Nine quantum particles joined as a tree with six leaves: bounds from springs

Nine distinguishable particles of mass 1 move in the three-dimensional continuum at zero total momentum. They are bonded along 12, 13, 14, 15, 16, 27, 29, 78, and H = Σpᵢ²/2mᵢ + Σ_bonds v(r), with ħ = 1. Bound the ground-state energy E for v = −1/r and v = r⁶.

Bounds are rounded outwards (lower ones down, upper ones up), and the constants in their formulas in the safe direction. Percentages come from the printed numbers.

If the kinetic energy is at least Σap², with each p conjugate to its bond, then E is at least the sum of the lowest levels e(a) of ap² + v. The naive split divides each particle's 1/2m equally among its bonds. Any springs kr²/2 on the bonds give a split that wastes nothing: if their ground state has ⟨r²⟩ = (3/2)D on a bond, then a = kD²/2 and p = Σₗ⟨rₗ·r⟩pₗ/⟨r²⟩ (optimized Hall–Post). In the tables D, a and e are rounded down in turn, and sums count each bond of a row. For k = 1 the normal modes' z = ω² solve (z − 1)³(z² − 4z + 1)(z³ − 9z² + 19z − 9) = 0, and are 0.268, 0.671, 1, 1, 1, 2.18, 3.73, 6.15, so Σω = ΣD ≈ 10.2.
bonds | naive a | D | a
12 | 1/10 + 1/6 = 4/15 | 1.15004 | 0.66129
13, 14, 15, 16 | 1/10 + 1/2 = 3/5 | 1.28648 | 0.82751
27 | 1/6 + 1/4 = 5/12 | 1.25225 | 0.78406
29 | 1/6 + 1/2 = 2/3 | 1.32208 | 0.87394
78 | 1/4 + 1/2 = 3/4 | 1.35475 | 0.91767

For v = −1/r, scaling gives e(a) = −0.25/a. The best springs obey k ∝ 1/D^(3/2), solved by iteration (0.09 s) and rounded.
bond | naive e | e at k = 1 | tuned k | D | a | e
12 | −0.9375 | −0.3781 | 1 | 1.1958 | 0.7149 | −0.3497
13 (×4) | −0.4167 | −0.3022 | 0.67 | 1.5637 | 0.8191 | −0.3053
27 | −0.6000 | −0.3189 | 0.74 | 1.4625 | 0.7913 | −0.3160
29 | −0.3750 | −0.2861 | 0.6 | 1.6843 | 0.8510 | −0.2938
78 | −0.3334 | −0.2725 | 0.51 | 1.8765 | 0.8979 | −0.2785
Summing over bonds gives E ≥ −3.9127 (naive), −2.4644 (k = 1) and −2.4592 (tuned k). Parabolas α + 0.0298 kr²/2 that touch v lie above it, so envelope theory gives Σα + (3/2)Σω ≤ −3.2771 + 12.6549 × √0.0298, and E ≤ −1.0925. A Gaussian with variances sD has ⟨H⟩ ≤ 3.1638/s − 5.1388/√s, so E ≤ −2.0866 at s = 1.52. Write it as exp(−ρ²/4s). Any function of this hyperradius ρ sees at most −0.52730∇² − 24.378/ρ in 24 dimensions, the operator that reproduces those terms, so E ≤ −2.1305. On a tree, a product of two-body ground states has no cross terms, so E ≤ 8 e(1) ≤ −2.0000.
Thus −2.4592 ≤ E ≤ −2.1305. Relative to the best upper bound, the three splits fall short by 84%, 16% and 15%, and the envelope misses by 49%. Tuning the springs closes 2% of the gap left at k = 1.

For v = r⁶, scaling gives e(a) ≥ 4.33859 a^(3/4). The best springs obey k ∝ D², solved by iteration (0.08 s) and rounded.
bond | naive e | e at k = 1 | tuned k | D | a | e
12 | 1.609 | 3.1815 | 0.84 | 1.23912 | 0.64487 | 3.1221
13 (×4) | 2.957 | 3.7642 | 0.95 | 1.32174 | 0.82982 | 3.7721
27 | 2.250 | 3.6150 | 0.92 | 1.30429 | 0.78253 | 3.6097
29 | 3.200 | 3.9215 | 0.98 | 1.34046 | 0.88044 | 3.9434
78 | 3.496 | 4.0678 | 1 | 1.35776 | 0.92175 | 4.0813
Summing over bonds gives E ≥ 22.383 (naive), 29.8426 (k = 1) and 29.8449 (tuned k). Parabolas α + 4.98 kr²/2 that touch v lie below it, so envelope theory gives Σα + (3/2)Σω ≥ −11.080 + 14.902 × √4.98, and E ≥ 22.175. A Gaussian with variances sD has ⟨H⟩ ≤ 3.7256/s + 1918.3 s³, so E ≤ 31.143 at s = 0.16. Functions of its hyperradius see at most −0.62094∇² + 0.10980 ρ⁶ in 24 dimensions, so E ≤ 30.849. On a tree, a product of two-body ground states has no cross terms, so E ≤ 8 e(1) ≤ 34.709, as e(1) ≤ 4.3386.
Thus 29.8449 ≤ E ≤ 30.849. Relative to the best upper bound, the three splits fall short by 27%, 3.3% and 3.3%, and the envelope misses by 28%. Tuning the springs closes under 1% of the gap left at k = 1.